Grand potential of free fermions on a two-dimensional net with coordination 4 and 6 at T = 1/2

The infinite net has sites A and B in each cell (r₁,r₂). The bonds are A–A(1,0), A–A(0,1), A–B, A–B(0,−1), B–B(0,1) and their translates, where a bare letter means cell 0. Spinless fermions hop with the one-particle matrix h, whose elements are −1 on every bond, at zero chemical potential. With Boltzmann's constant 1, bound W = −T ln 2 − Ω, where Ω is the grand potential per site.

Bounds are rounded outwards (lower ones down, upper ones up), and the gaps between them come from the printed numbers. The factor by which the site weights grow is rounded up to a multiple of 1/2.

Over h's eigenvalues ε, Ω = ⟨ε⟩/2 − T⟨ln 2cosh(ε/2T)⟩. So W is the mean of g(x) = (1/2) ln cosh(√x) over the spectrum of x = h². As a sum of T ln(1 + x/ν²) over Matsubara frequencies ν, g has derivatives of alternating sign. The absolute entries of h map the site weights (3, 2) to (16, 10), at most 11/2 times as much, so x ≤ 121/4.

Summing the squares in a row of hᵏ gives the diagonal of h²ᵏ.
At A, h²: 6×1² = 6; h⁴: 6² + 8×2² + 10×1² = 78; h⁶: 2×15² + 2×13² + 2×11² + 6² + 2×4² + 20×3² + 4×2² + 8×1² = 1302; h⁸: 78² + 4×40² + 2×36² + 2×32² + 2×29² + 2×28² + 2×22² + 4×21² + 2×16² + 10×8² + 10×6² + 18×4² + 4×3² + 8×1² = 24950.
At B, h²: 4×1² = 4; h⁴: 4² + 4×2² + 8×1² = 40; h⁶: 2×11² + 2×9² + 6² + 2×4² + 12×3² + 2×2² + 10×1² = 598; h⁸: 40² + 2×36² + 2×32² + 2×24² + 4×21² + 2×17² + 12×8² + 6×6² + 14×4² + 2×2² + 10×1² = 10960.

For k = 0, 1, …, the moments mₖ = ⟨xᵏ⟩ begin 1, 5, 59, 950, 17955, 373340, 8253998, 190144764. The means of (121/4 − x)xᵏ begin 101/4, 369/4, 3339/4, 21565/2, 679195/4, 3039537.

A Gauss, Radau or Lobatto rule replaces the spectrum by a few weighted nodes with the same moments up to order K, fixing none, one or both ends of x's range as nodes. The others are the roots of a polynomial that is orthogonal under the weight which vanishes at those ends. The rule integrates a Hermite interpolant of g, whose remainder has one sign, so rules with a node at 0 give lower bounds and the others upper bounds.
K = 1: Lobatto gives (101/121) g(0) + (20/121) g(121/4), so W ≥ 0.397.
   Gauss gives g(5), so W ≤ 0.778.
K = 2: Radau gives (34/59) g(0) + (25/59) g(59/5), so W ≥ 0.581.
   Radau gives 0.9494 g(369/101) + 0.05063 g(121/4) ≈ 0.589 + 0.122, so W ≤ 0.711.
K = 3: Lobatto gives 0.49769 g(0) + 0.48086 g(371/41) + 0.021449 g(121/4) ≈ 0 + 0.5572 + 0.0516, so W ≥ 0.608.
   Gauss, from the roots of 34x² − 655x + 1269, gives 0.8110 g(2.185) + 0.1890 g(17.08) ≈ 0.339 + 0.325, so W ≤ 0.664.
K = 4: Radau, from the roots of 1269x² − 33725x + 156845, gives 0.4023 g(0) + 0.5010 g(6.010) + 0.09671 g(20.57) ≈ 0 + 0.442 + 0.186, so W ≥ 0.628.
   Radau, from the roots of 201078x² − 3124039x + 4766049, gives 0.7432 g(1.715) + 0.24611 g(13.822) + 0.01071 g(121/4) ≈ 0.2552 + 0.3723 + 0.0257, so W ≤ 0.654.
K = 5: Lobatto, from the roots of x² − 22.36903x + 85.52896, gives 0.3598 g(0) + 0.49787 g(4.894) + 0.13646 g(17.47) + 0.0059060 g(121/4) ≈ 0 + 0.381 + 0.238 + 0.014, so W ≥ 0.633.
   Gauss, from the roots of 63091x³ − 2138585x² + 16695780x − 17238835, gives 0.6455 g(1.215) + 0.2988 g(9.853) + 0.05573 g(22.83) ≈ 0.166 + 0.366 + 0.114, so W ≤ 0.646.

Gaps are relative to the last row's midpoint, W ≈ 0.640, and some odd K are skipped.
K | W ≥ | W ≤ | gap/W
6 | 0.6373 | 0.6432 | 0.92%
7 | 0.6383 | 0.6411 | 0.44%
8 | 0.6391 | 0.6406 | 0.23%
10 | 0.63957 | 0.63993 | 0.056%
12 | 0.639700 | 0.639792 | 0.014%
14 | 0.639730 | 0.639756 | 0.0041%
16 | 0.6397386 | 0.6397454 | 0.0011%
18 | 0.6397408 | 0.6397428 | 0.00031%
20 | 0.63974150 | 0.63974202 | 8.1×10⁻⁵%
These rules and 20 exact moments took 0.2 s. The high-temperature series begins 5/4 − 59/24 + 95/9 − 969/16 ≈ −51.22, with growing terms. Over a range of T, K = 8 gives:
T | W ≥ | W ≤
2 | 0.281770 | 0.281771
1 | 0.462588 | 0.462604
1/2 | 0.6391 | 0.6406
1/4 | 0.759 | 0.773
1/8 | 0.824 | 0.855

The derivatives of ½√x tanh(√x/2T) and of √x alternate too. At K = 20, the first gives the energy −0.8636308 ≤ ⟨H − μN⟩ ≤ −0.8636244 per site, hence for the entropy s = (⟨H − μN⟩ − Ω)/T, 0.245368 ≤ s ≤ 0.245383. The second gives −0.926 ≤ Ω ≤ −0.914 at T = 0.